A moment hierarchy for spins 1/2 on a polyhedron of 10 triangles and 10 quadrilaterals

All 17 sites have spin s = 1/2. H = Σ J Sᵢ·Sⱼ over 35 bonds:
J = 1 on the path 1–2–…–15, 1–4, 1–6, 2–7, 2–13, 2–15, 3–12, 4–6, 4–11, 4–12, 5–10, 6–8, 6–9, 8–14, 8–15, 8–17, 10–16, 10–17, 12–14, 12–16, 14–16, 14–17
It has 131,072 states and 20 site symmetries. Enclose its ground-state energy E₀.

Bounds are rounded outwards (lower ones down, upper ones up). Gaps and percentages come from the printed bounds.

Luttinger–Tisza. As a matrix, J + diag(μ) ⪰ 0 for μ = 3 on {1,3,5,7,9,11,13,15,16,17}, 5 on {2,10} and 2 on {4,6,8,12,14}. Then H + ½Σ μSᵢ² is a sum of squares, and E₀ ≥ −½Σ μ s(s+1) = −½(10×3×0.75 + 2×5×0.75 + 5×2×0.75) ≥ −18.7500. With s² instead, unentangled states have ⟨H⟩ ≥ −6.2500.

Or split H into solvable pieces and their symmetry images, and add up the minima. S(A) sums the spins on the sites A:
  S₂·S(1,3,7,13,15) ≥ −(1/2)×(5/2 + 1) = −1.75; likewise S₁₀·S(5,9,11,16,17)
  0.5 S₄·S(1,3,5,11) ≥ −0.5×(1/2)×(2 + 1) = −0.75 [5 images]
  0.25 S(1,4,6)² ≥ 0.25×(1/2)×(3/2) = 0.1875 [10 images]
Pairs in several pieces get their full J: 2×0.5 = 1 on 1–4, 4–6 (and pairs equivalent by symmetry). Subtract the squares' s(s+1) terms, 7.5×0.75 = 5.625. So E₀ ≥ −2×1.75 − 5×0.75 + 10×0.1875 − 5.625 = −11. Luttinger–Tisza's optimum would make S₂·S(1,3,7,13,15) ≈ −3.8, below its minimum.

From above, couple spins of sizes a and b to c (a ⊗ b → c), step by step. In a coupled state Sᵢ acts as gᵢS(A) (projection theorem), with g = 1 at first. Joining A to B adds the energy K times the product S(A)·S(B), where K = Σ J gᵢgⱼ over the bonds between them:
  Align S(1,5,7,9) to 2: g = 1/4.
  Align S(2,8,10,12) to 2: g = 1/4.
  Align S(3,11) to 1: g = 1/2.
  Align S(13,15,16,17) to 2: g = 1/4.
  S(1,5,7,9) with S₆, 2 ⊗ 1/2 → 3/2: product (3.75 − 6 − 0.75)/2 = −1.5, K = 4×1×(1/4) = 1, energy −1.5; g scales by (6 − 1.5)/3.75 = 6/5 and −1/5.
  S(1,5,6,7,9) with S(3,11), 3/2 ⊗ 1 → 5/2: product (8.75 − 3.75 − 2)/2 = 1.5, K = 0, energy 0; g scales by (3.75 + 1.5)/8.75 = 3/5 and 2/5.
  S(13,15,16,17) with S₁₄, 2 ⊗ 1/2 → 3/2: product (3.75 − 6 − 0.75)/2 = −1.5, K = 4×1×(1/4) = 1, energy −1.5; g scales by (6 − 1.5)/3.75 = 6/5 and −1/5.
  S(1,3,5,6,7,9,11) with S₄, 5/2 ⊗ 1/2 → 2: product (6 − 8.75 − 0.75)/2 = −1.75, K = 2×1×(9/50) + 2×1×(1/5) + 1×(−3/25) = 0.64, energy −1.12; g scales by (8.75 − 1.75)/6 = 7/6 and −1/6.
  S(1,3…7,9,11) with S(13…17), 2 ⊗ 3/2 → 7/2: product (15.75 − 6 − 3.75)/2 = 3, K = 0, energy 0; g scales by (6 + 3)/15.75 = 4/7 and 3/7.
  S(1,3…7,9,11,13…17) with S(2,8,10,12), 7/2 ⊗ 2 → 3/2: product (3.75 − 15.75 − 6)/2 = −9, K = 6×1×(3/25)×(1/4) + 4×1×(2/15)×(1/4) + 1×(−2/21)×(1/4) + 1×(−2/25)×(1/4) + 8×1×(9/70)×(1/4) + 2×1×(−3/35)×(1/4) = 254/525, energy −762/175.
So E₀ ≤ −2×1.5 − 1.12 − 762/175 = −1483/175, with S = 3/2.

Matrix-product states of spin 3/2 keeping 10, 30, 100 and 126 multiplets (2 s) certify E₀ ≤ −9.3473, −9.4991, −9.5083 and −9.5083. From below, minimize ⟨H⟩ over moments that obey ⟨O†O⟩ ≥ 0 for O in a growing span of operators, and two commutator conditions that any ground state meets. Quadratics are Sᵢ·Sⱼ, Sᵢ×Sⱼ and the symmetric traceless tensors SᵢᵃSⱼᵇ. Gaps are relative to the best trial energy, −9.5083:
  the identity and the 17 spins, which is Luttinger–Tisza with the best μ (14 moments, <0.1 s): E₀ ≥ −18.7500, gap 97.2%
  + quadratics on the 35 bonds (101 moments, <0.1 s): E₀ ≥ −10.1084, gap 6.3%
  + quadratics on 105 pairs within distance 2 (413 moments, 0.4 s): E₀ ≥ −9.7722, gap 2.8%
  + quadratics on all 136 pairs (428 moments, 0.6 s): E₀ ≥ −9.6883, gap 1.9%
  + ⟨[H, Sᵢ·Sⱼ×Sₖ]⟩ = 0 (428 moments, 0.6 s): E₀ ≥ −9.6787, gap 1.8%
  + ⟨[O†, [H, O]]⟩ ≥ 0 (428 moments, 2 s): E₀ ≥ −9.6289, gap 1.3%
  + Sᵢ(Sⱼ·Sₖ) and Sᵢ·Sⱼ×Sₖ on connected sites (2554 moments, 11 s): E₀ ≥ −9.5409, gap 0.34%
So −0.56123 ≤ E₀/17 ≤ −0.55931. Entanglement gains at least −6.25 + 9.5083 = 3.2583, and the enclosure's width, 0.0326, is 1.0% of that.

The quadratics gain 9.0617 in reaching −9.6883. That bound falls to −9.7341 (under 1% of the gain lost) without Sᵢ·Sⱼ, falls to −9.7341 (under 1% of the gain lost) without Sᵢ×Sⱼ and falls to −9.6935 (under 1% of the gain lost) without the tensors.

Uncertified mean ⟨Sᵢ·Sⱼ⟩ in the last relaxation (trial state in brackets), for 91 of the 136 pairs:
  distance 1: −0.321 (−0.320) on 10 pairs like 1–2, −0.357 (−0.357) on 20 pairs like 1–4, 0.161 (0.165) on 5 pairs like 4–6
  distance 2: 0.207 (0.207) on 10 pairs like 1–3, 0.230 (0.231) on 5 pairs like 1–5, −0.133 (−0.136) on 20 pairs like 1–8, 0.188 (0.190) on 10 pairs like 1–9
  distance 3: −0.174 (−0.177) on 10 pairs like 1–10
  distance 4: 0.162 (0.162) on 2–10
The pieces' gap of 16% arises as the trial state's unrounded correlations give S₂·S(1,3,7,13,15) ≈ −1.60 against −1.75, 0.5 S₄·S(1,3,5,11) ≈ −0.71 against −0.75 and 0.25 S(1,4,6)² ≈ 0.29 against 0.1875.

With ⟨H⟩ at most the trial energy, quadratics and commutators certify that in any ground state ⟨Sᵢ·Sⱼ⟩, averaged over the 5 pairs like 4–6, is in [0.071, 0.189], out of [−0.75, 0.25]. Likewise 3 ≤ S(S+1) ≤ 4.8, so the total spin is 3/2.